Ground state of 10 particles with the Coulomb repulsion 1/r in a 2D Mexican-hat trap

10 identical classical particles move in 2 dimensions, each with the energy U = ρ⁴/4 − ρ²/2 at distance ρ from the centre. Each of the 45 pairs adds v = 1/r, with r the straight-line distance. Enclose the lowest energy E₀ over all configurations.

Bounds are rounded outwards (lower ones down, upper ones up). Gaps come from the printed bounds.

The tangent in r² at r = 2.13 gives v ≥ 0.70422 − 0.051741r² (rounded outwards). As Σ_pairs r² ≤ 10 Σρ², each particle is left with U − 0.51741ρ² ≥ −1.0352, and E₀ ≥ 21.33. A regular 10-gon at ρ = 1.48 has the distances 0.915, 1.74, 2.395, 2.815, 2.96. Unrounded, they give v = 1.093266, 0.5747641, 0.4175905, 0.3552237, 0.3378378, with U = 0.10426304, so E₀ ≤ 27.1403.

The best of 600 numerical descents (10 mirror lines), with its particles grouped by ρ, and with distances and energies from the unrounded positions:
particles | ρ | azimuths φ (°) | nearest r | ΣU | Σv within
10 | 1.48 | 0 36 72 108 144 180 216 252 288 324 | 0.915 | 1.0461 | 26.0942
The total, verified and rounded up, gives E₀ ≤ 27.1403.

Let K(x, x′) = Σ_m K_m(ρ, ρ′) cos m(φ − φ′). If each K_m is a positive semidefinite form in a few functions of ρ, then Σ_ij K, with i = j included, is a sum of squares. Subtracting it and sharing the one-body terms among the pairs gives E₀ ≥ 45 min [v − 2K(x, x′) + W(x) + W(x′)] with W = [U − K(x, x)]/9. With functions adapted to the trial configuration above, a semidefinite program picks K at sampled positions, and the minimum is then bounded rigorously on small cells, and far out by the growth of U. Its dual, the relaxed optimum, is a pair distribution that no configuration need have. The table gives its (uncertified) particle count and mean ρ. Gaps are relative to 10a|v′(a)| = 10.9, with a = 0.915 the median nearest distance.
functions for m = 0, 1, … | relaxed optimum | lower bound | gap | seconds
3 1 1 | 10 at 1.45 | 23.92 | 30% | 4.0
3 2 1 1 1 | 10 at 1.48 | 26.241 | 8.3% | 4.5
4 3 2 2 2 1 1 1 | 10 at 1.45 | 27.013 | 1.2% | 5.2
6 4 4 3 3 3 2 2 1 1 1 | 10 at 1.48 | 27.1385 | 0.017% | 9.1

A harmonic costs nothing on a thin ring where its own sum vanishes. On the trial's largest row, the unrounded angles give Σ_ij cos m(φ − φ′) = 0, 0, 0, 0, 0, 0, 0, 0, 0, 100 for m = 1 to 10. Most of the best kernel's gap of 0.0018 is lost in passing from sampled positions to whole cells.

In all, 27.1385 ≤ E₀ ≤ 27.1403, a gap of 0.017% against the tangent's 53%.